Raising a lower bound with T1 and T2 operators, a few at a time: two empty orbitals and four lone pairs of thioformaldehyde with its C–S bond stretched to 4.10 Å

Thioformaldehyde (CH₂S, SMILES C=S), with its C–S bond stretched from 1.61 to 4.10 Å. It lies in the yz plane. We keep 8 electrons in 6 localized RHF/cc-pVDZ orbitals, and freeze the other 16. Filled in the mean field: 1 = s(S), 2 = sp(C), 3 = px(S), 4 = py(S). Empty: 5 = px(C), 6 = pz(S).

Let a_p and b_p remove an up and a down electron from orbital p, and E_pq = a_p†a_q + b_p†b_q. Then H = Σ h_pq E_pq + ½ Σ (pq|rs) (E_pq E_rs − δ_qr E_ps) is defined by these rounded integrals, with h_pq = h_qp and (pq|rs) = (qp|rs) = (rs|pq). Any others are set to zero. That can drop small repulsion integrals, apart from their mean field, which we add to h. With that and the rounding, this H is only a model of the active space. Energies are in millihartree.
h11 = −3380, h22 = −1912, h33 = −2804, h44 = −2805, h55 = −1647, h66 = −2825, h12 = −5, h16 = −44, h26 = −54, h35 = 7
(11|11) = 526, (11|22) = 146, (11|33) = 477, (11|44) = 477, (11|55) = 127, (11|66) = 477, (22|22) = 619, (22|33) = 143, (22|44) = 143, (22|55) = 530, (22|66) = 155, (33|33) = 473, (33|44) = 421, (33|55) = 126, (33|66) = 421, (44|44) = 473, (44|55) = 126, (44|66) = 421, (55|55) = 610, (55|66) = 134, (66|66) = 475
(13|13) = 104, (14|14) = 104, (16|16) = 103, (25|25) = 64, (26|26) = 3, (34|34) = 26, (36|36) = 26, (46|46) = 26
(11|26) = 17, (11|35) = −2, (22|16) = 22, (22|26) = −32, (22|35) = 2, (33|26) = 14, (33|35) = −2, (44|26) = 14, (44|35) = −2, (55|16) = 17, (55|26) = −28, (55|35) = 2, (66|16) = 2, (66|26) = 17, (66|35) = −2
(12|16) = 5, (13|25) = 2, (25|56) = −4

E₀ is the lowest energy of this finite-basis H for 8 electrons with total spin 0. ⟨H⟩ is linear in the moments γ_pq = ⟨E_pq⟩ and Γ(pq|rs) = ⟨E_pq E_rs⟩ − δ_qr γ_ps, the spin-free one- and two-electron reduced density matrices (RDMs). As H is real, we can take the state to be real, with γ_pq = γ_qp and Γ(pq|rs) = Γ(rs|pq) = Γ(qp|sr). Minimizing ⟨H⟩ over all values of the moments that meet a chosen set of necessary conditions is a semidefinite program, and gives a lower bound (the variational 2-RDM method, or bootstrap).

Our operators are the excitations E_pq, the triplet excitations M_pq = √6 b_p†a_q, the singlet pairs S_pq = b_q a_p + b_p a_q, the triplet pairs T_pq = √6 a_q a_p, the hole pairs S† and T†, and c_p = √2 a_p and c†. The square roots only clear fractions. Averaging a state over all directions of its spin leaves γ and Γ unchanged, so we always do so, for trial states too. Then γ and Γ determine the averages of our operators' products, through ⟨a_p†a_q⟩ = γ_pq/2, ⟨a_p†b_r†b_s a_q⟩ = [2Γ(pq|rs) + Γ(ps|rq)]/6 and ⟨a_p†a_r†a_s a_q⟩ = [Γ(pq|rs) − Γ(ps|rq)]/6, and the same with a and b exchanged.

The N-representability conditions that we impose are:
- Sum rules, two for the number of electrons and one for the total spin: Σ γ_pp = 8, Σ_r Γ(pq|rr) = 7γ_pq and Σ_r Γ(pr|rq) = −2γ_pq.
- The square O†O has ⟨O†O⟩ ≥ 0 for every real combination O of the operators in a chosen basis, so that their moment matrix ⟨A†B⟩ is positive semidefinite. It has a block for each type of operator, and the constant 1 counts as type E. Complete blocks give the P (S, T), Q (S†, T†) and G (E, M) conditions.

For a cubic operator O, the three-body terms cancel in the anticommutator {O†, O} = O†O + OO†, which we take as its square. So ⟨{O†, O}⟩ ≥ 0 is one more condition on the same moments (Erdahl). Cubic operators in the basis get blocks of their own, with entries ⟨{A†, B}⟩. The blocks Ec and Ma hold the products E_pq c_r (spin 1/2) and M_pq a_r (spin 3/2), and if complete they give the T2 condition. Sc and Ta hold S_pq c_r (spin 1/2) and T_pq a_r (spin 3/2), and give T1. Not all are independent, as S_pq c_r + S_qr c_p + S_rp c_q = 0. As in the T2′ condition, block Ec can also take linear operators L′ and L″, through ⟨(O + L′)†(O + L′) + (O + L″)(O + L″)†⟩ ≥ 0.

This H is small enough to diagonalize, so we do that first. To make a trial state, we take the main kets of the exact lowest state, and optimize and round their amplitudes. This trial state, which we don't normalize, gives an upper bound. In its kets, pq creates the singlet pair a_p†b_q† + a_q†b_p†, and pp creates a_p†b_p†.
ψ = 500|11 26 35 44⟩ + 249|11 25 36 44⟩ + 75|11 22 35 44⟩ − 17|11 35 44 66⟩ + 7|11 26 33 44⟩ − 4|11 22 35 66⟩ + 3|15 23 44 66⟩ − 3|16 22 35 44⟩ + 2|13 25 44 66⟩ − 2|22 35 44 66⟩
Its energy is U ≈ −13028.352. The orbitals hold 2.00, 1.01, 1.00, 2.00, 1.00 and 0.99 electrons. By the gap we mean U minus the lower bound, and by a gain or loss a rise or fall of the lower bound. We also use E₀ to judge our progress and decide when to stop.

We start with every linear and quadratic operator in the basis. The bound is then −13029.100.

At each step we look for single operators or small groups that would rule out the current minimizer, and shortlist them, mainly by cheap estimates that use ψ. We try each candidate by solving again, and keep the one that raises the bound most per operator. Those that we show or work through are picked afterwards: the winner, and a sample that favours large gains and violations. Choices are made before rounding, and ties or very near ties are broken arbitrarily. Gains, losses and computed bounds follow from the rounded gaps, so a very small gain or loss shows as zero. Moments, matrix entries, weights and other diagnostics are each rounded from unrounded values, so they can disagree in the last digits, or show as zero when small. Numbers are computed in floating point unless they are called proved. Proved bounds are rounded outwards, and the windows between them come from the printed numbers. By the minimizer we mean the optimal moments, taken near their analytic centre if they aren't unique.

The dual solution is a certificate: it writes ⟨H⟩ as the bound plus nonnegative terms, such as weighted squares. A term's slack is its value in ψ, so the slacks add up to the gap and show where the bound, or ψ, falls short. In a tight certificate, an operator's square can therefore have a large weight only if the operator nearly annihilates ψ. A certificate's split into squares isn't unique, so squares that we quote in different places can come from different splits. If a square averages to −v at the minimizer, forcing it up to zero should raise the bound by about kv²/2, where k is its stiffness. A new operator often gains more than that, since it allows other squares too. One extra solve gives the stiffness of every square: 1/k = gᵀ(∇²Φ)⁻¹g, where g is the gradient of that average with respect to the independent moments, and Φ = −μ Σ log det is the interior-point solver's barrier, summed over the blocks and scalar inequalities, at the central path's point with μ = gap/200.

Step 1. The gap is 0.748. We try 18 candidates, and show 8.
Terms with most slack, taking at most one from each block: the square of M11 + 0.79 M62 + 0.6 M12 + 0.49 M53 + … with weight 0.70 has 0.37; the square of S11† + 0.52 S33† + 0.5 S44† + 0.09 S22† + … with weight 31 has 0.19.
(a) The minimizer has γ22 = 1.024 (1.014 in ψ) and γ66 = 0.996 (0.986 in ψ). For A = S25c6,
⟨{A†, A}⟩ = 4 − 2γ22 − 2γ55 − 2γ66 + 2Γ(22|55) + Γ(22|66) + 2Γ(25|52) + Γ(55|66) = −0.0063
So O = A has ⟨{O†, O}⟩ = −0.0063, against 0.00031 in ψ.
Adding S25c6 would give the enlarged matrix the lowest eigenvalue −0.0063, whose eigenvector's square has stiffness 4600, which suggests a gain of 0.091. It gains 0.119.
(b) The minimizer has Γ(55|66) = 1.001 (0.986 in ψ). For A = E65c5,
⟨{A†, A}⟩ = γ66 + Γ(55|55) − Γ(55|66) = −0.0046
So O = A has ⟨{O†, O}⟩ = −0.0046, against 0.00013 in ψ.
Adding E65c5 would give eigenvalue −0.0046 and stiffness 460, so we expect 0.005. It gains 0.013.
Gains from other candidates: E23c5 and E25c3 → 0.102; M32a3 and M62a6 → 0.128; M33a5 and M65a6 → 0.103; S22c6 → 0.027; S36c2 → 0.000; S55c4 → 0.005.
We keep S25c6, which takes three electrons from sp(C), px(C) and pz(S).

Step 2. The gap is 0.629. We try 30 candidates, and show 9.
(a) The minimizer has Γ(56|65) = 0.04 (0.49 in ψ; coefficient 0 in ⟨H⟩), Γ(26|62) = 0.86 (0.50 in ψ; coefficient 3 in ⟨H⟩, counting every term with this moment), γ22 = 1.022, γ55 = 0.994, γ66 = 1.006, Γ(22|55) = 1.010, Γ(22|66) = 1.00, Γ(25|52) = −0.992 and Γ(55|66) = 1.01. For O = S25c6 − 0.3 S56c2,
⟨{O†, O}⟩ = [4 − 2γ22 − 2γ55 − 2γ66 + 2Γ(22|55) + Γ(22|66) + 2Γ(25|52) + Γ(55|66)] + 0.09[4 − 2γ22 − 2γ55 − 2γ66 + Γ(22|55) + Γ(22|66) + 2Γ(55|66) + 2Γ(56|65)] − 0.6[γ22 + γ55 + γ66 + Γ(26|62) − 2 − Γ(22|55) − Γ(25|52) − Γ(55|66) − Γ(56|65)] = 0.00 + 0.19 − 0.49 = −0.30, against 0.26 in ψ.
Adding S56c2 would give eigenvalue −0.28 and stiffness 1.3, so we expect 0.051. It gains 0.081.
(b) The minimizer has Γ(25|56) = −0.01 (0.03 in ψ; coefficient −8 in ⟨H⟩) and γ66 = 1.006 (0.986 in ψ). For A = S25c6 and B = S66c5,
⟨{A†, A}⟩ = 4 − 2γ22 − 2γ55 − 2γ66 + 2Γ(22|55) + Γ(22|66) + 2Γ(25|52) + Γ(55|66) = 0
⟨{A†, B}⟩ = 2γ26 − 2Γ(25|56) − 2Γ(26|55) − 2Γ(26|66) = 0.13, ⟨{B†, B}⟩ = 8 − 4γ55 − 8γ66 + 4Γ(55|66) + 4Γ(66|66) = 0.25
So O = A − 0.4B has ⟨{O†, O}⟩ = −0.064, against 0.0095 in ψ.
Adding S66c5 would give eigenvalue −0.054 and stiffness 26, so we expect 0.038. It gains 0.096.
(c) The minimizer has Γ(26|62) = 0.86 (0.50 in ψ; coefficient 3 in ⟨H⟩). For A = M62a6 and B = M32a3,
⟨{A†, A}⟩ = 3γ66 − Γ(22|66) − 2Γ(26|62) − 3Γ(66|66) = 0.13
⟨{A†, B}⟩ = −Γ(33|66) − 2Γ(36|63) = 0.95, ⟨{B†, B}⟩ = 3γ33 − Γ(22|33) − 2Γ(23|32) − 3Γ(33|33) = 1.81
So O = A − 0.5B has ⟨{O†, O}⟩ = −0.37, against 0.25 in ψ.
Adding M32a3 and M62a6 would give eigenvalue −0.30 and stiffness 1.5, so we expect 0.068. They gain 0.043, though neither helps alone.
Gains from other candidates: E52c6 → 0.021; E52c6 and E56c2 → 0.083; M52a5 and M62a6 → 0.035; S22c5 → 0.075; S26c5 → 0.081; S33c5 → 0.095.
We keep S66c5, which takes three electrons from px(C) and pz(S).

Step 3. The gap is 0.533. We try 29 candidates, and show 7.
Terms with most slack: the square of M62 + 0.97 M53 + 0.96 M16 + 0.69 M11 + … with weight 0.26 has 0.28; the square of S11† + 0.61 S33† + 0.59 S44† − 0.3 S16† + … with weight 26 has 0.17.
(a) The minimizer has Γ(23|56) = 0.46 (0.00 in ψ; coefficient 0 in ⟨H⟩). For A = M32a5 and B = M22a6,
⟨{A†, A}⟩ = 3γ33 − 2Γ(22|33) + Γ(22|55) − Γ(23|32) − Γ(25|52) − 2Γ(33|55) − Γ(35|53) = 0.02
⟨{A†, B}⟩ = −2Γ(23|56) − Γ(26|53) = −0.46, ⟨{B†, B}⟩ = 3γ22 − 3Γ(22|22) − Γ(22|66) − 2Γ(26|62) = 0.91
So O = A + 0.4B has ⟨{O†, O}⟩ = −0.20, against 0.16 in ψ.
Adding M22a6 and M32a5 would give eigenvalue −0.18 and stiffness 5.6, so we expect 0.091. They gain 0.069, though neither helps alone.
(b) The minimizer has Γ(23|56) = 0.46 (0.00 in ψ; coefficient 0 in ⟨H⟩). For A = S22c5 and B = S23c6,
⟨{A†, A}⟩ = 8 − 8γ22 − 4γ55 + 4Γ(22|22) + 4Γ(22|55) = 0.07
⟨{A†, B}⟩ = 2Γ(23|56) = 0.92, ⟨{B†, B}⟩ = 4 − 2γ22 − 2γ33 − 2γ66 + 2Γ(22|33) + Γ(22|66) + 2Γ(23|32) + Γ(33|66) = 2.83
So O = A − 0.3B has ⟨{O†, O}⟩ = −0.23, against 0.33 in ψ.
Adding S22c5 and S23c6 would give eigenvalue −0.21 and stiffness 2.5, so we expect 0.055. They gain 0.126, and separately they gain 0.011 and 0.002.
(c) The minimizer has Γ(23|63) = 0.05 (0.00 in ψ; coefficient 0 in ⟨H⟩) and γ33 = 1.010 (1.000 in ψ). For A = S25c6 and B = S33c5,
⟨{A†, A}⟩ = 4 − 2γ22 − 2γ55 − 2γ66 + 2Γ(22|55) + Γ(22|66) + 2Γ(25|52) + Γ(55|66) = 0.00
⟨{A†, B}⟩ = −2Γ(23|63) = −0.10, ⟨{B†, B}⟩ = 8 − 8γ33 − 4γ55 + 4Γ(33|33) + 4Γ(33|55) = 0.04
So O = A + 0.8B has ⟨{O†, O}⟩ = −0.13, against less than 0.001 in ψ.
Adding S33c5 would give eigenvalue −0.082 and stiffness 4.0, so we expect 0.013. It gains 0.070.
Gains from other candidates: E25c4 → 0.006; E52c6 → 0.012; S22c6 → 0.012; S23c5, S33c6 and S66c2 → 0.065.
We keep S33c5, which takes three electrons from px(S) and px(C). The new certificate has S33c5 in the square of S25c6 − 0.07 S66c5 + 0.07 S33c5, with weight 10.

Step 4. The gap is 0.463. We try 28 candidates, and show 6.
Slack in each block or other part of the certificate, leaving out any that rounds to zero: E 0.035, M 0.295, S 0.006, S† 0.118, T† 0.004, Sc 0.005.
The minimizer has Γ(23|56) = 0.46 (0.00 in ψ; coefficient 0 in ⟨H⟩). For A = S22c5, B = S23c6 and C = S26c5,
⟨{A†, A}⟩ = 8 − 8γ22 − 4γ55 + 4Γ(22|22) + 4Γ(22|55) = 0.07
⟨{A†, B}⟩ = 2Γ(23|56) = 0.92, ⟨{B†, B}⟩ = 4 − 2γ22 − 2γ33 − 2γ66 + 2Γ(22|33) + Γ(22|66) + 2Γ(23|32) + Γ(33|66) = 2.86
⟨{A†, C}⟩ = −4γ26 + 4Γ(22|26) + 2Γ(26|55) = 0.38, ⟨{B†, C}⟩ = γ35 − Γ(22|35) − Γ(23|52) + Γ(36|65) = 0.03, ⟨{C†, C}⟩ = 4 − 2γ22 − 2γ55 − 2γ66 + Γ(22|55) + 2Γ(22|66) + 2Γ(26|62) + Γ(55|66) = 3.00
So O = A − 0.3B − 0.1C has ⟨{O†, O}⟩ = −0.27, against 0.29 in ψ.
Adding S22c5, S23c6 and S26c5 would give eigenvalue −0.25 and stiffness 2.6, so we expect 0.081. They gain 0.160, and separately they gain 0.011, 0.000 and 0.002.
Other candidates:
add | lowest eigenvector of the enlarged matrix | eigenvalue −v | eigenvector's square in ψ | k | kv²/2 | gain
E33c2, E55c2, E56c3 | 0.7 E55c2 − 0.7 E33c2 − 0.2 E56c3 | −0.13 | 0.14 | 9.4 | 0.079 | 0.070
M53a6, M62a6 | 0.9 M53a6 + 0.4 M62a6 | −0.19 | 0.16 | 6.6 | 0.12 | 0.077
S22c5, S23c6 | S22c5 − 0.3 S23c6 + 0.1 S33c5 + 0.06 S25c6 + … | −0.21 | 0.30 | 2.6 | 0.057 | 0.131
S35c6, S55c2 | S55c2 + 0.3 S35c6 | −0.24 | 0.21 | 2.0 | 0.058 | 0.101
S55c2, S56c3 | S55c2 − 0.3 S56c3 | −0.26 | 0.24 | 2.8 | 0.095 | 0.106
We keep S22c5 and S23c6. The new certificate has S23c6 in the square of S22c5 + 0.45 S66c5 − 0.32 S25c6 − 0.2 S23c6 + …, with weight 0.77.

Step 5. The gap is 0.332. We try 29 candidates, and show 12.
Terms with most slack: the square of S22c5 + 0.42 S25c6 + 0.39 S66c5 − 0.18 S23c6 + … with weight 0.86 has 0.13; the square of S11† + 0.69 S44† + 0.26 S33† + 0.16 S66† + … with weight 27 has 0.12.
(a) The minimizer has Γ(22|35) = −0.04 (0.01 in ψ; coefficient 4 in ⟨H⟩). For A = S22c5 and B = S22c3,
⟨{A†, A}⟩ = 8 − 8γ22 − 4γ55 + 4Γ(22|22) + 4Γ(22|55) = 0.07
⟨{A†, B}⟩ = −4γ35 + 4Γ(22|35) = −0.15, ⟨{B†, B}⟩ = 8 − 8γ22 − 4γ33 + 4Γ(22|22) + 4Γ(22|33) = 0.09
So O = A + 0.9B has ⟨{O†, O}⟩ = −0.13, against 0.11 in ψ.
Adding S22c3 would give eigenvalue −0.072 and stiffness 5.9, so we expect 0.015. It gains 0.018.
(b) The minimizer has γ66 = 1.04 (0.99 in ψ). For A = S25c6 and B = S44c5,
⟨{A†, A}⟩ = 4 − 2γ22 − 2γ55 − 2γ66 + 2Γ(22|55) + Γ(22|66) + 2Γ(25|52) + Γ(55|66) = 0.0016
⟨{A†, B}⟩ = −2Γ(24|64) = −0.141, ⟨{B†, B}⟩ = 8 − 8γ44 − 4γ55 + 4Γ(44|44) + 4Γ(44|55) = 3.73
So O = A + 0.04B has ⟨{O†, O}⟩ = −0.0037, against 0.0054 in ψ.
Adding S44c5 would give eigenvalue −0.0050 and stiffness 3100, so we expect 0.039. It gains 0.050.
(c) The minimizer has Γ(44|55) = 1.92 (2.00 in ψ). For A = S55c4,
⟨{A†, A}⟩ = 8 − 4γ44 − 8γ55 + 4Γ(44|55) + 4Γ(55|55) = −0.056
So O = A has ⟨{O†, O}⟩ = −0.056, against 0 in ψ.
Adding S55c4 would give eigenvalue −0.056 and stiffness 20, so we expect 0.031. It gains 0.036.
Gains from other candidates: E25c4 → 0.027; E35c5 and E65c2 → 0.016; E42c2 → 0.023; E65c5 → 0.037; M22a6, M32a5 and M52a3 → 0.034; S22c6 → 0.035; S26c5 → 0.029; S33c2 and S56c3 → 0.011; S66c3 → 0.006.
We keep S44c5, which takes three electrons from py(S) and px(C). The new certificate has S44c5 in the square of S25c6 + 0.07 S22c5 + 0.06 S33c5 + 0.03 S44c5 + …, with weight 15.

Step 6. The gap is 0.282. We try 30 candidates, and show 7.
Slack by part: E 0.026, M 0.005, S 0.021, S† 0.057, T† 0.002, Sc 0.171.
(a) The minimizer has Γ(55|66) = 1.04 (0.99 in ψ). For A = E65c5,
⟨{A†, A}⟩ = γ66 + Γ(55|55) − Γ(55|66) = −0.007
So O = A has ⟨{O†, O}⟩ = −0.0070, against 0.00013 in ψ.
Adding E65c5 would give eigenvalue −0.0073 and stiffness 1100, so we expect 0.029. It gains 0.023.
(b) The minimizer has γ66 = 1.03 (0.99 in ψ) and Γ(56|65) = 0.31 (0.49 in ψ; coefficient 0 in ⟨H⟩). For A = S25c6, B = S22c5 and C = S26c5,
⟨{A†, A}⟩ = 4 − 2γ22 − 2γ55 − 2γ66 + 2Γ(22|55) + Γ(22|66) + 2Γ(25|52) + Γ(55|66) = 0.004
⟨{A†, B}⟩ = 2γ26 − 2Γ(22|26) + 2Γ(25|56) = −0.007, ⟨{B†, B}⟩ = 8 − 8γ22 − 4γ55 + 4Γ(22|22) + 4Γ(22|55) = 0.07
⟨{A†, C}⟩ = −2 + γ22 + γ55 + γ66 − Γ(22|55) − Γ(22|66) − Γ(25|52) − Γ(26|62) + Γ(56|65) = −0.21, ⟨{B†, C}⟩ = −4γ26 + 4Γ(22|26) + 2Γ(26|55) = 0.39, ⟨{C†, C}⟩ = 4 − 2γ22 − 2γ55 − 2γ66 + Γ(22|55) + 2Γ(22|66) + 2Γ(26|62) + Γ(55|66) = 3.06
So O = A − 0.5B + 0.1C has ⟨{O†, O}⟩ = −0.022, against 0.0086 in ψ.
Adding S26c5 would give eigenvalue −0.033 and stiffness 49, so we expect 0.027. It gains 0.042.
Gains from other candidates: E35c5 and E65c2 → 0.011; E42c2 → 0.012; S22c3 → 0.010; S55c4 → 0.024; S56c2 → 0.042.
We keep S26c5, which takes three electrons from sp(C), px(C) and pz(S). To see why S22c5 and S26c5 go together, note that S22c5|11 22 35 44⟩ = S26c5|11 26 35 44⟩. These kets have amplitudes 75 and 500 in ψ, so they cancel in S22c5 − 0.15 S26c5. Its square averages to 0.020 in ψ, against 0.062 for S22c5 alone. The new certificate has S26c5 in the square of S25c6 − 0.58 S22c5 − 0.23 S66c5 + 0.05 S26c5 + …, with weight 3.0.

Step 7. The gap is 0.240. We try 29 candidates, and show 12.
Terms with most slack: the square of S22c5 + 0.38 S66c5 + 0.24 S25c6 − 0.15 S23c6 + … with weight 1.2 has 0.12; the square of S11† + 0.49 S44† + 0.24 S33† + 0.17 S66† + … with weight 47 has 0.036.
(a) The minimizer has Γ(55|66) = 1.03 (0.99 in ψ). For A = E65c5,
⟨{A†, A}⟩ = γ66 + Γ(55|55) − Γ(55|66) = −0.0057
So O = A has ⟨{O†, O}⟩ = −0.0057, against 0.00013 in ψ.
Adding E65c5 would give eigenvalue −0.0057 and stiffness 1200, so we expect 0.019. It gains 0.016.
(b) The minimizer has Γ(26|35) = −0.34 (0.00 in ψ; coefficient 0 in ⟨H⟩). For A = S22c3 and B = S26c5,
⟨{A†, A}⟩ = 8 − 8γ22 − 4γ33 + 4Γ(22|22) + 4Γ(22|33) = 0.07
⟨{A†, B}⟩ = 2Γ(26|35) = −0.69, ⟨{B†, B}⟩ = 4 − 2γ22 − 2γ55 − 2γ66 + Γ(22|55) + 2Γ(22|66) + 2Γ(26|62) + Γ(55|66) = 2.90
So O = A + 0.2B has ⟨{O†, O}⟩ = −0.090, against 0.18 in ψ.
Adding S22c3 would give eigenvalue −0.14 and stiffness 2.8, so we expect 0.027. It gains 0.026.
(c) The minimizer has Γ(26|35) = −0.34 (0.00 in ψ; coefficient 0 in ⟨H⟩). For A = M52a3 and B = M22a6,
⟨{A†, A}⟩ = 3γ55 + Γ(22|33) − 2Γ(22|55) − Γ(23|32) − Γ(25|52) − 2Γ(33|55) − Γ(35|53) = 0.00
⟨{A†, B}⟩ = −2Γ(25|36) − Γ(26|35) = 0.34, ⟨{B†, B}⟩ = 3γ22 − 3Γ(22|22) − Γ(22|66) − 2Γ(26|62) = 1.04
So O = A − 0.3B has ⟨{O†, O}⟩ = −0.11, against 0.088 in ψ.
Adding M22a6 and M52a3 would give eigenvalue −0.10 and stiffness 5.3, so we expect 0.027. They gain 0.024, though neither helps alone.
Gains from other candidates: E25c4 → 0.015; E42c2 → 0.010; E52c6 → 0.018; M22a3, M33a5 and M62a3 → 0.014; S22c6 → 0.024; S33c2 and S35c6 → 0.018; S33c2 and S56c3 → 0.018; S55c4 → 0.022; S66c3 → 0.002.
We keep S22c3, which takes three electrons from sp(C) and px(S).

Step 8. The gap is 0.214. We try 27 candidates, and show 9.
(a) The minimizer has Γ(26|35) = −0.15 (0.00 in ψ; coefficient 0 in ⟨H⟩). For A = E35c5 and B = E62c5,
⟨{A†, A}⟩ = γ33 − Γ(33|55) + Γ(55|55) = 0.0023
⟨{A†, B}⟩ = Γ(26|35) = −0.146, ⟨{B†, B}⟩ = 2γ66 + Γ(22|55) + 2Γ(26|62) − Γ(55|66) = 2.99
So O = A + 0.05B has ⟨{O†, O}⟩ = −0.0048, against 0.0077 in ψ.
Adding E35c5 and E62c5 would give eigenvalue −0.0048 and stiffness 2200, so we expect 0.025. They gain 0.015, though neither helps alone.
(b) The minimizer has Γ(26|35) = −0.15 (0.00 in ψ; coefficient 0 in ⟨H⟩). For A = E35c5, B = E62c5 and C = E66c5,
⟨{A†, A}⟩ = γ33 − Γ(33|55) + Γ(55|55) = 0.0023
⟨{A†, B}⟩ = Γ(26|35) = −0.146, ⟨{B†, B}⟩ = 2γ66 + Γ(22|55) + 2Γ(26|62) − Γ(55|66) = 2.99
⟨{A†, C}⟩ = Γ(35|66) = 0.03, ⟨{B†, C}⟩ = Γ(26|55) + 2Γ(26|66) = 0.05, ⟨{C†, C}⟩ = 2γ66 + 2Γ(66|66) = 2.02
So O = A + 0.05B − 0.02C has ⟨{O†, O}⟩ = −0.0053, against 0.0078 in ψ.
Adding E35c5, E62c5 and E66c5 would give eigenvalue −0.0053 and stiffness 2000, so we expect 0.028. They gain 0.016, though none of them helps alone.
(c) The minimizer has Γ(23|56) = 0.12 (0.00 in ψ; coefficient 0 in ⟨H⟩). For A = S36c2, B = S22c3 and C = S22c5,
⟨{A†, A}⟩ = 4 − 2γ22 − 2γ33 − 2γ66 + Γ(22|33) + Γ(22|66) + 2Γ(33|66) + 2Γ(36|63) = 0.005
⟨{A†, B}⟩ = 2γ26 − 2Γ(22|26) − 2Γ(23|36) − 2Γ(26|33) = −0.016, ⟨{B†, B}⟩ = 8 − 8γ22 − 4γ33 + 4Γ(22|22) + 4Γ(22|33) = 0.068
⟨{A†, C}⟩ = −2Γ(23|56) − 2Γ(26|53) = −0.003, ⟨{B†, C}⟩ = −4γ35 + 4Γ(22|35) = −0.062, ⟨{C†, C}⟩ = 8 − 8γ22 − 4γ55 + 4Γ(22|22) + 4Γ(22|55) = 0.064
So O = A + 0.8B + 0.7C has ⟨{O†, O}⟩ = −0.019, against 0.066 in ψ.
Adding S36c2 would give eigenvalue −0.015 and stiffness 25, so we expect 0.003. It gains 0.008.
Gains from other candidates: E25c4 → 0.001; E65c5 → 0.001; S26c3 → 0.008; S33c2, S35c6, S55c2 and S55c6 → 0.069; S55c2 and S55c6 → 0.003; S55c3 → 0.001.
We keep S33c2, S35c6, S55c2 and S55c6.

Step 9. The gap is 0.145. We try 30 candidates, and show 9.
Terms with most slack: the square of S25c6 + 0.03 S33c5 + … with weight 26 has 0.034; the square of S11† + 0.47 S44† + 0.25 S33† + 0.2 S66† + … with weight 54 has 0.033; the square of E22 + 0.88 E55 + 0.2 E11 − 2.25 + … with weight 326 has 0.021.
(a) The minimizer has Γ(55|66) = 1.005 (0.986 in ψ). For A = E65c5,
⟨{A†, A}⟩ = γ66 + Γ(55|55) − Γ(55|66) = −0.0033
So O = A has ⟨{O†, O}⟩ = −0.0033, against 0.00013 in ψ.
Adding E65c5 would give eigenvalue −0.0033 and stiffness 1100, so we expect 0.006. It gains 0.009.
(b) The minimizer has γ66 = 1.001 (0.986 in ψ). For A = S22c6,
⟨{A†, A}⟩ = 8 − 8γ22 − 4γ66 + 4Γ(22|22) + 4Γ(22|66) = −0.012
So O = A has ⟨{O†, O}⟩ = −0.012, against 0.0006 in ψ.
Adding S22c6 would give eigenvalue −0.022 and stiffness 33, so we expect 0.008. It gains 0.016.
(c) The minimizer has Γ(26|35) = −0.14 (0.00 in ψ; coefficient 0 in ⟨H⟩) and γ66 = 1.001 (0.986 in ψ). For A = S55c2, B = S55c6, C = S35c2 and D = S35c6,
⟨{A†, A}⟩ = 8 − 4γ22 − 8γ55 + 4Γ(22|55) + 4Γ(55|55) = 0.0022
⟨{A†, B}⟩ = −4γ26 + 4Γ(26|55) = 0.0032, ⟨{B†, B}⟩ = 8 − 8γ55 − 4γ66 + 4Γ(55|55) + 4Γ(55|66) = 0.0282
⟨{A†, C}⟩ = −4γ35 + 2Γ(22|35) + 4Γ(35|55) = −0.056, ⟨{B†, C}⟩ = 2Γ(26|35) = −0.284, ⟨{C†, C}⟩ = 4 − 2γ22 − 2γ33 − 2γ55 + Γ(22|33) + Γ(22|55) + 2Γ(33|55) + 2Γ(35|53) = 3.02
⟨{A†, D}⟩ = 2Γ(26|53) = −0.061, ⟨{B†, D}⟩ = −4γ35 + 4Γ(35|55) + 2Γ(35|66) = −0.019, ⟨{C†, D}⟩ = −2γ26 + Γ(26|33) + Γ(26|55) = 0.01, ⟨{D†, D}⟩ = 4 − 2γ33 − 2γ55 − 2γ66 + 2Γ(33|55) + Γ(33|66) + 2Γ(35|53) + Γ(55|66) = 3.02
So O = A + 0.7B + 0.09C + 0.02D has ⟨{O†, O}⟩ = −0.0026, against 0.021 in ψ.
Adding S35c2 would give eigenvalue −0.0027 and stiffness 110, so we expect less than 0.001. It gains 0.001.
Gains from other candidates: E11c2, E55c2 and E65c5 → 0.015; E25c4 → 0.001; E36c2 and E52c6 → 0.010; E52c6 → 0.008; S55c3 → 0.001; S66c3 → 0.000.
We keep S22c6, which takes three electrons from sp(C) and pz(S).

Step 10. The gap is 0.129. We try 29 candidates, and show 7.
Slack by part: E 0.022, M 0.003, S 0.006, S† 0.027, T† 0.002, Sc 0.069.
(a) The minimizer has Γ(23|52) = 0.003 (−0.014 in ψ; coefficient 0 in ⟨H⟩) and Γ(35|55) = −0.006 (0.000 in ψ; coefficient 4 in ⟨H⟩). For A = S55c2 and B = S25c3,
⟨{A†, A}⟩ = 8 − 4γ22 − 8γ55 + 4Γ(22|55) + 4Γ(55|55) = 0.002
⟨{A†, B}⟩ = 2γ35 + 2Γ(23|52) − 2Γ(35|55) = 0.030, ⟨{B†, B}⟩ = 4 − 2γ22 − 2γ33 − 2γ55 + Γ(22|33) + 2Γ(22|55) + 2Γ(25|52) + Γ(33|55) = 0.016
So O = A − 0.8B has ⟨{O†, O}⟩ = −0.036, against 0.010 in ψ.
Adding S25c3 would give eigenvalue −0.026 and stiffness 15, so we expect 0.005. It gains 0.009.
(b) The minimizer has Γ(26|35) = −0.15 (0.00 in ψ; coefficient 0 in ⟨H⟩) and γ66 = 0.993 (0.986 in ψ). For A = S55c6 and B = S35c2,
⟨{A†, A}⟩ = 8 − 8γ55 − 4γ66 + 4Γ(55|55) + 4Γ(55|66) = 0.010
⟨{A†, B}⟩ = 2Γ(26|35) = −0.30, ⟨{B†, B}⟩ = 4 − 2γ22 − 2γ33 − 2γ55 + Γ(22|33) + Γ(22|55) + 2Γ(33|55) + 2Γ(35|53) = 3.02
So O = A + 0.1B has ⟨{O†, O}⟩ = −0.020, against 0.030 in ψ.
Adding S35c2 would give eigenvalue −0.022 and stiffness 35, so we expect 0.008. It gains 0.010.
Gains from other candidates: M35a6 and M62a6 → 0.002; M63a5 → 0.000; S23c5 → 0.008; S44c2 → 0.010; S55c3 → 0.003.
We keep S35c2, which takes three electrons from sp(C), px(S) and px(C).

Step 11. The gap is 0.119. We try 30 candidates, and show 8.
(a) The minimizer has Γ(23|52) = −0.001 (−0.014 in ψ; coefficient 0 in ⟨H⟩) and Γ(35|55) = −0.004 (0.000 in ψ; coefficient 4 in ⟨H⟩). For A = S55c2 and B = S25c3,
⟨{A†, A}⟩ = 8 − 4γ22 − 8γ55 + 4Γ(22|55) + 4Γ(55|55) = 0.002
⟨{A†, B}⟩ = 2γ35 + 2Γ(23|52) − 2Γ(35|55) = 0.025, ⟨{B†, B}⟩ = 4 − 2γ22 − 2γ33 − 2γ55 + Γ(22|33) + 2Γ(22|55) + 2Γ(25|52) + Γ(33|55) = 0.017
So O = A − 0.8B has ⟨{O†, O}⟩ = −0.027, against 0.010 in ψ.
Adding S25c3 would give eigenvalue −0.022 and stiffness 14, so we expect 0.003. It gains 0.006.
(b) The minimizer has γ66 = 0.992 (0.986 in ψ) and Γ(24|64) = 0.036 (0.008 in ψ; coefficient 0 in ⟨H⟩). For A = S22c6 and B = S44c2,
⟨{A†, A}⟩ = 8 − 8γ22 − 4γ66 + 4Γ(22|22) + 4Γ(22|66) = 0.0002
⟨{A†, B}⟩ = −4Γ(24|64) = −0.145, ⟨{B†, B}⟩ = 8 − 4γ22 − 8γ44 + 4Γ(22|44) + 4Γ(44|44) = 4.02
So O = A + 0.04B has ⟨{O†, O}⟩ = −0.0050, against 0.0046 in ψ.
Adding S44c2 would give eigenvalue −0.0052 and stiffness 1500, so we expect 0.020. It gains 0.016.
Gains from other candidates: E23c3 and E25c3 → 0.000; M32a5 and M42a4 → 0.000; M63a5 → 0.000; S23c5 → 0.006; S36c2 → 0.000; S56c3 → 0.001.
We keep S44c2, which takes three electrons from sp(C) and py(S).

Step 12. The gap is 0.103. We try 29 candidates, and show 6.
(a) The minimizer has Γ(23|52) = −0.004 (−0.014 in ψ; coefficient 0 in ⟨H⟩) and Γ(35|55) = −0.004 (0.000 in ψ; coefficient 4 in ⟨H⟩). For A = S55c2, B = S23c5 and C = S35c2,
⟨{A†, A}⟩ = 8 − 4γ22 − 8γ55 + 4Γ(22|55) + 4Γ(55|55) = 0.002
⟨{A†, B}⟩ = 2γ35 − 2Γ(22|35) − 2Γ(23|52) − 2Γ(35|55) = 0.026, ⟨{B†, B}⟩ = 4 − 2γ22 − 2γ33 − 2γ55 + 2Γ(22|33) + Γ(22|55) + 2Γ(23|32) + Γ(33|55) = 2.942
⟨{A†, C}⟩ = −4γ35 + 2Γ(22|35) + 4Γ(35|55) = −0.049, ⟨{B†, C}⟩ = −2 + γ22 + γ33 + γ55 − Γ(22|33) − Γ(23|32) + Γ(25|52) − Γ(33|55) − Γ(35|53) = −2.976, ⟨{C†, C}⟩ = 4 − 2γ22 − 2γ33 − 2γ55 + Γ(22|33) + Γ(22|55) + 2Γ(33|55) + 2Γ(35|53) = 3.026
So O = A + 0.6B + 0.6C has ⟨{O†, O}⟩ = −0.020, against 0.0061 in ψ.
Adding S23c5 would give eigenvalue −0.015 and stiffness 26, so we expect 0.003. It gains 0.004.
(b) The minimizer has Γ(23|52) = −0.004 (−0.014 in ψ; coefficient 0 in ⟨H⟩) and Γ(35|55) = −0.004 (0.000 in ψ; coefficient 4 in ⟨H⟩). For A = E55c2, B = E11c2 and C = E52c3,
⟨{A†, A}⟩ = 2γ55 + 2Γ(55|55) = 1.9981
⟨{A†, B}⟩ = 2Γ(11|55) = 3.9957, ⟨{B†, B}⟩ = 2γ11 + 2Γ(11|11) = 7.999
⟨{A†, C}⟩ = Γ(23|52) − Γ(35|55) = −0.0003, ⟨{B†, C}⟩ = −Γ(11|35) = −0.024, ⟨{C†, C}⟩ = 2γ55 + Γ(22|33) + 2Γ(25|52) − Γ(33|55) = 0.020
So O = A − 0.5B − 0.5C has ⟨{O†, O}⟩ = −0.0046, against 0.0043 in ψ.
Adding E11c2, E52c3 and E55c2 would give eigenvalue −0.0030 and stiffness 190, so we expect 0.001. They gain 0.001.
(c) The minimizer has Γ(23|52) = −0.004 (−0.014 in ψ; coefficient 0 in ⟨H⟩) and Γ(35|55) = −0.004 (0.000 in ψ; coefficient 4 in ⟨H⟩). For A = S55c2 and B = S25c3,
⟨{A†, A}⟩ = 8 − 4γ22 − 8γ55 + 4Γ(22|55) + 4Γ(55|55) = 0.002
⟨{A†, B}⟩ = 2γ35 + 2Γ(23|52) − 2Γ(35|55) = 0.023, ⟨{B†, B}⟩ = 4 − 2γ22 − 2γ33 − 2γ55 + Γ(22|33) + 2Γ(22|55) + 2Γ(25|52) + Γ(33|55) = 0.016
So O = A − 0.7B has ⟨{O†, O}⟩ = −0.022, against 0.0081 in ψ.
Adding S25c3 would give eigenvalue −0.021 and stiffness 13, so we expect 0.003. It gains 0.004.
Gains from other candidates: S36c2 → 0.000; S36c5 → 0.001; S56c3 → 0.001.
We keep S23c5, which takes three electrons from sp(C), px(S) and px(C).

Step 13. The gap is 0.099. We try 33 candidates, and show 6.
Gains from some candidates: M32a5, M42a4 and M52a3 → 0.000; S12c6 → 0.001; S33c6 and S36c5 → 0.003; S36c5 → 0.002; S55c3 → 0.000; S56c3 → 0.002.
A larger group can help where its members can't. So when progress is slow, we may also add many of a block's operators at once, and repeatedly drop those that the certificate needs least. Of the groups along the way that are small enough for one step (never over 14) and keep over 15% of the gain that the pruning starts with, we take the one that gains most per operator. Blocks that are hardly violated or lack fewer than four operators are left out. A dash means that the operators added gain too little to be worth pruning, or that pruning left no such group. In blocks Ec, Ma and Sc the pruning starts from only 64 of the missing operators.
block | lowest eigenvalue if complete | missing operators | gain from all | group left by pruning | its gain | per operator
Ec | −0.0054 | 228 | 0.075 | – | – | –
Ma | −0.0064 | 90 | 0.001 | – | – | –
Sc | −0.0058 | 74 | 0.011 | S11c5, S25c1, S25c4, S33c6, S55c3, S56c3, S56c4 | 0.007 | 0.0010
We keep S36c5, which takes three electrons from px(S), px(C) and pz(S).

Step 14. The gap is 0.097. We try 34 candidates, and show 9.
Terms with most slack: the square of S25c6 + … with weight 35 has 0.023; the square of E22 + 0.83 E55 + 0.19 E11 − 2.15 + … with weight 337 has 0.020.
add | eigenvector | −v | in ψ | k | kv²/2 | gain
E36c5, E63c5, E65c5 | E65c5 + 0.2 E63c5 − 0.1 E36c5 | −0.00088 | 0.0010 | 190 | <0.001 | 0.000
M32a6, M52a6, M62a5 | M32a6 + 0.2 M52a6 + 0.2 M62a5 | −0.0022 | 0.0017 | 9.4 | <0.001 | 0.000
S12c6 | S22c6 + 0.03 S33c2 + 0.03 S44c2 − 0.015 S12c6 + … | −0.00023 | 0.0024 | 15000 | <0.001 | 0.001
S15c4, S25c4, S56c4 | S25c4 − 0.1 S56c4 − 0.008 S15c4 | −0.00022 | 0.00013 | 2400 | <0.001 | 0.001
S33c6 | 0.7 S33c6 − 0.6 S33c2 + 0.2 S36c5 + 0.2 S55c6 + … | −0.0065 | 0.0048 | 1.3 | <0.001 | 0.001
S36c2 | S25c6 + 0.022 S36c2 + … | −0.0000059 | 0.00063 | 99000 | <0.001 | 0.000
S55c3 | 0.9 S55c3 + 0.3 S66c5 − 0.2 S22c5 + 0.04 S26c5 + … | −0.0045 | 0.00058 | 4.9 | <0.001 | 0.000
S56c1 | S25c6 + 0.004 S56c1 + … | −0.000059 | 0.00059 | 470000 | 0.001 | 0.002
S66c1 | S22c6 + 0.03 S44c2 + 0.03 S33c2 − 0.014 S66c1 + … | −0.000016 | 0.0025 | 16000 | <0.001 | 0.000
We keep S56c1, which takes three electrons from s(S), px(C) and pz(S).

With 18 operators added, the bound is −13028.447 and the gap is 0.095. We stop here, after trying two more steps and undoing them, because they gain little per operator. The first one's best candidate, S11c5, would gain only 0.001. Adding many operators at once and pruning them gives no better small group.

To judge what completing one block would gain, we can add up kv²/2 over the negative eigenvectors that it would have at the last minimizer:
block | lowest eigenvalue | Σ kv²/2 | gain
Ec | −0.0057 | 0.005 | 0.071
Ma | −0.0055 | 0.001 | 0.001
Sc | −0.0076 | 0.001 | 0.007
Ta | 0 | 0 | 0.000
Completing every cubic block would leave a gap of 0.023.

To see which of the first 13 choices still matter, we take each out of the final basis in turn:
operators | gain when added | loss if removed now
S25c6 | 0.119 | 0.103
S66c5 | 0.096 | 0.010
S33c5 | 0.070 | 0.000
S22c5, S23c6 | 0.131 | 0.006
S44c5 | 0.050 | 0.054
S26c5 | 0.042 | 0.028
S22c3 | 0.026 | 0.000
S33c2, S35c6, S55c2, S55c6 | 0.069 | 0.103
S22c6 | 0.016 | 0.044
S35c2 | 0.010 | 0.007
S44c2 | 0.016 | 0.014
S23c5 | 0.004 | 0.005
S36c5 | 0.002 | 0.002

Call an orbital full if it holds over 1.5 electrons in ψ, empty if under 0.5, and otherwise half-full. This is what the bound loses when a whole class of operators is taken out of the basis, leaving aside the constant and any linear operators:
block | takes electrons from | puts them into | operators | loss
Sc | half-full, half-full, half-full | – | 15 | 0.653
Sc | full, full, half-full | – | 2 | 0.086
Sc | full, half-full, half-full | – | 1 | 0.002

The sum-of-squares certificate for the conditions that we chose, rounded to rational numbers and verified in exact arithmetic, proves E₀ ≥ −13028.447. These are some of its main squares:
weight | operator | slack
338 | E22 + 0.83 E55 + 0.18 E11 − 2.13 + … | 0.020
113 | S11† + 0.23 S66† + 0.23 S33† + 0.23 S44† + … | 0.011
3.4 | S66† − 0.24 S12† + 0.2 S26† + 0.13 S44† + … | 0.0001
8.9 | S55c2 + 0.1 S33c2 + 0.09 S36c5 − 0.08 S55c6 + … | 0.013
3.9 | S22c6 + 0.22 S55c6 + 0.03 S36c5 + 0.03 S44c2 + … | 0.009
1.0 | S55c6 − 0.07 S23c5 − 0.03 S35c2 + 0.03 S36c5 + … | 0.005
Since S11† puts an electron into the nearly full s(S), it nearly annihilates ψ, and its square averages to about 0 there.
Note that S66†|11 22 35 44⟩ = −S26†|11 26 35 44⟩. These kets have amplitudes 75 and 500 in ψ, so they cancel in S66† + 0.15 S26†. Its square averages to 0.0037 in ψ, against 0.059 for S66† alone.

With the trial state, we have proved −13028.447 ≤ E₀ ≤ −13028.352, a window of 0.095. Our earlier diagonalization gave E₀ ≈ −13028.364, so the lower bound is off by 0.083 and the upper by 0.012.